Lower bounds from smaller clusters, for charges (−1, −1, +2, +1) of masses (1.5, 1.5, 1, 1) in a plane

Four point charges move in a continuous plane, with H = Σ pᵢ²/2mᵢ + Σᵢ<ⱼ qᵢqⱼ/rᵢⱼ and ħ = 1. Particles 1 to 4 have charges −1, −1, +2, +1 and masses 1.5, 1.5, 1, 1. E is the bottom of the spectrum, at zero total momentum, with identical particles symmetric in space. Labels such as 13 name groups of particles. Bound E by splitting H.

Bounds are rounded outwards (lower ones down, upper ones up). Gaps, and percentages of them, come from the printed numbers.

If H is split into pieces, E is at least the sum of their ground energies. An attraction −g/r with kinetic energy νk²/2, where the momentum k is conjugate to the separation, has the ground energy −2g²/ν. An isolated pair has ν = 1/mᵢ + 1/mⱼ:
attracting pairs | g | ν | energy alone
13, 23 | 2 | 5/3 | −4.8
14, 24 | 1 | 5/3 | −1.2

Drop the repulsions (12, 34) and divide each particle's kinetic energy equally among its attractions. Rounded down, the pairs get ν₁₃ = ν₁₄ = ν₂₃ = ν₂₄ = 5/6, so E ≥ −2[2 × 4/(5/6) + 2 × 1/(5/6)] = −24.000. Better, particle 1 gives 0.92 to 13 and 0.08 to 14; 2 gives 0.92 to 23 and 0.08 to 24; 3 gives 0.5 to 13 and 0.5 to 23; 4 gives 0.5 to 14 and 0.5 to 24. Then ν₁₃ = ν₂₃ = 1.113; ν₁₄ = ν₂₄ = 0.5533, and E ≥ −2[2 × 4/1.113 + 2 × 1/0.5533] ≥ −21.605.

At zero total momentum p₁ can be eliminated, and any combination Σcₙpₙ with cⱼ − cᵢ = 1 (and c₁ = 0) is conjugate to the separation of i and j. A semidefinite program picks
k₁₃ = 0.627p₂ + p₃ + 0.433p₄, ν₁₃ = 1.405
k₁₄ = 0.346p₂ + 0.239p₃ + p₄, ν₁₄ = 0.945
k₂₃ = −0.627p₂ + 0.373p₃ − 0.194p₄, ν₂₃ = 1.405
k₂₄ = −0.346p₂ − 0.107p₃ + 0.654p₄, ν₂₄ = 0.945
To three decimals, Σνk² is 1.331p₂² + 1.665p₃² + 1.665p₄² + 1.331p₂·p₃ + 1.331p₂·p₄ + 1.333p₃·p₄, and twice the kinetic energy is 1.333p₂² + 1.667p₃² + 1.667p₄² + 1.333p₂·p₃ + 1.333p₂·p₄ + 1.333p₃·p₄. Unrounded, the latter minus the former is positive semidefinite. So E ≥ −2[2 × 4/1.405 + 2 × 1/0.945] ≥ −15.621.

A triple can also keep part of a repulsion. Each takes a positive part of the kinetic form, which fixes its three ν (rounded here, with their shares of the isolated values; the rest of each is spent in triples that lack that pair). Its energy is at least inf (hφ)/φ for its Hamiltonian h and any φ > 0 (Barta). Here log φ is a polynomial of 255 terms in compactified distances, and Bernstein expansions verify the infimum. With optimized shares:
134 (and likewise 234): potential −0.7/r₁₃ − 1/r₁₄ + 1/r₃₄, with ν₁₃ = 0.5801 (35%), ν₁₄ = 1.1814 (71%), ν₃₄ = 0.4516 (23%). Its pair 14 alone would have −1.693, and the triple is above −1.8292.
123: potential −1.3/r₁₃ − 1.3/r₂₃ + 1/r₁₂, with ν₁₃ = 1.069 (64%), ν₂₃ = 1.069 (64%), ν₁₂ = 0.435 (33%). Its pair 13 alone would have −3.162, and the triple is above −4.2509.
No attraction goes to 124. So E ≥ −2 × 1.8292 − 4.2509 ≥ −7.910.

From above, 200 correlated Gaussians give E ≤ −7.378, in ball arithmetic. Relative to that energy:
pieces | E ≥ | gap | seconds
pairs, equal shares | −24.000 | 225% | –
pairs, tuned shares | −21.605 | 193% | –
pairs, mixed momenta | −15.621 | 112% | 0.02
triples | −7.910 | 7.2% | 150
Thus −7.910 ≤ E ≤ −7.378, from the row for triples. Triples close 94% of the gap that pairs leave.

The rest is uncertified. The triples' own trial energies add up to −7.816, so up to about 18% of their gap comes from bounding them, and the rest from the splitting. With the repulsions dropped, the best triples would give about −15.0. In the Gaussian state the repulsion is 2.38 (12) and 1.41 (34), or 46% of the pairs' gap of 8.243. Each triple's mean in that state exceeds its bound. The last column is the loss, relative to |E|, of the best splitting without that triple and its copies.
triple | mean | excess, over all copies | loss without it
134 (×2) | −1.6412 | 0.3760 | 50%
123 | −4.0957 | 0.1552 | 39%

The relaxations' optimal ⟨1/r⟩, beside the Gaussian state's:
pairs | coupling | pairs' optimum | triples' optimum | Gaussians
12 | +1 | dropped | 2.0 | 2.38
13, 23 | −2 | 5.69 | 4.0 | 4.20
14, 24 | −1 | 4.23 | 1.8 | 0.864
34 | +2 | dropped | 1.0 | 0.703